Closed-form bounds for an acyclic C₁₃H₁₅ non-Kekulé triradical in the Hubbard model

The molecule is C₁₃H₁₅, with the SMILES [CH2]C(=C)C(=C)C(=C)C=C([CH2])C([CH2])=C. Its 13 carbons, numbered in that order, have one π orbital each, and the 12 bonds are 1–2–3, 4–5, 6–7, 8–9–10, 11–12, 2–4, 4–6, 6–8, 9–11 and 11–13. The Hamiltonian is H = −t Σ hᵢⱼ + U Σ nᵢ↑nᵢ↓, where hᵢⱼ = Σσ (c†ᵢσ cⱼσ + h.c.) hops along a bond. Here t = 1 and U = 1, so energies are in units of t.

We bracket E₀, the lowest energy of this finite lattice model with 13 π electrons, from the bond graph and its spectrum. Working figures are rounded, while bounds come from interval arithmetic.

Bounds are rounded outwards (lower ones down, upper ones up), and working figures to the nearest. Gaps and percentages come from the printed bounds, and a percentage after “at least” is rounded down.

The graph is bipartite, with the seven atoms 1, 3, 4, 7, 8, 10 and 11 on one sublattice and six on the other, so by Lieb's theorem the ground state has spin 1/2. Its adjacency matrix A has three zero eigenvalues, and the others are ±x, where y = x² solves y⁵ − 12y⁴ + 50y³ − 86y² + 58y − 12 = 0. So x = 2.2262, 1.9536, 1.4142, 0.9260 and 0.6082. Dropping the repulsion gives E₀ ≥ −2Σx ≥ −14.257.

At half filling the repulsion equals 0.5Σ(nᵢ − 1)². Give each atom all of its repulsion and half of each hop. Its d neighbours act as one orbital with hopping √d/2, so that star's lowest energy is 0.25 − √(0.0625 + d). With seven of degree 1, one of degree 2 and five of degree 3, E₀ ≥ −7×0.7808 − 1.1862 − 5×1.5000 = −14.1518.

Langer and Mattis's bound splits H − 3.25 by spin, into two copies of Tσ + 0.25Σsᵢ(nᵢσ − ½), where Tσ is one spin's hopping and sᵢ = 2nᵢ,−σ − 1 = ±1 is conserved. With s the diagonal matrix of those signs, each is at least −½tr√(A² + 0.0625 − 0.25(As + sA)). Changing sign on one sublattice reverses only the last term, so by concavity it can be dropped:
E₀ ≥ 3.25 − tr√(A² + 0.0625) ≈ 3.25 − 2(2.2402 + 1.9695 + 1.4361 + 0.9592 + 0.6576) − 3×0.25 = −12.0252, and the certified bound is E₀ ≥ −12.026.

Counting closed walks avoids the eigenvalues. From tr A² = 24, Jensen's inequality gives E₀ ≥ 3.25 − 13√(24/13 + 0.0625) ≥ −14.711. The graph has 12 bonds, 16 two-bond paths, 16 three-bond paths and five three-armed stars, so tr A⁴ = 2×12 + 4×16 = 88 and tr A⁶ = 2×12 + 12×16 + 6×16 + 12×5 = 372. The Gauss rule with these moments of y = x² has nodes at the roots of 142y² − 681y + 296, 0.48338 and 4.31240, with weights 8.37320 and 4.62680. It can only overestimate √(y + 0.0625), whose fourth derivative is negative, so E₀ ≥ −12.614, which recovers 78% of the 2.685 that Jensen lost.

For upper bounds, let the two spins fill the negative levels of −A with opposite staggered potentials ±Δ. At Δ = 0.2, with ω = √(x² + Δ²), each eigenvalue ±x contributes −x²/ω to the hopping energy and Δ/ω to the total staggered moment.

x | eigenvalues | ω | x²/ω | Δ/ω
2.2262 | 2 | 2.235 | 2.217 | 0.089
1.9536 | 2 | 1.964 | 1.943 | 0.102
1.4142 | 2 | 1.428 | 1.401 | 0.140
0.9260 | 2 | 0.947 | 0.905 | 0.211
0.6082 | 2 | 0.640 | 0.578 | 0.313
0.0000 | 3 | 0.200 | 0.000 | 1.000

The hopping energy is −14.088, and the moment per atom is m = 0.3623. Each atom's double occupancy is (1 − mᵢ²)/4, and uneven moments only lower the total, so this spin-density wave's repulsion is at most 3.25(1 − m²) ≈ 2.823, and E₀ ≤ −11.264. A self-consistent unrestricted determinant reaches −11.401, with |n↑ − n↓| = 0.58 (12, 13), 0.57 (1, 3), 0.45 (10), 0.44 (7), 0.39 (8), 0.14 (5), 0.11 (11), 0.10 (2, 9), 0.09 (6) and 0.05 (4) on the atoms in brackets.

A product of singlets puts the two-electron ground state on 2–3, 4–5, 6–8, 9–10 and 11–13 (0.5 − √4.25 = −1.5616 each), and leaves one electron on each of atoms 1, 7 and 12. The other seven bonds average to zero, so E₀ ≤ −7.807.

With the unrestricted determinant, −12.026 ≤ E₀ ≤ −11.401, a gap of 5.5% of that state's binding energy from separate atoms. A matrix-product state of bond dimension 200 reaches −11.617, so at least 34% of that gap is on the upper side. Redoing the closed-form constructions at other U gives:

U | E₀ ≥ | ≤ spin-density wave | ≤ product of singlets | gap to the best of these
0.5 | −13.075 | −12.734 | −8.827 | 2.7%
2 | −10.276 | −8.654 | −6.180 | 19%
4 | −7.802 | −5.406 | −4.142 | 44%
8 | −5.065 | −2.917 | −2.360 | 74%
16 | −2.848 | −1.489 | −1.231 | 91%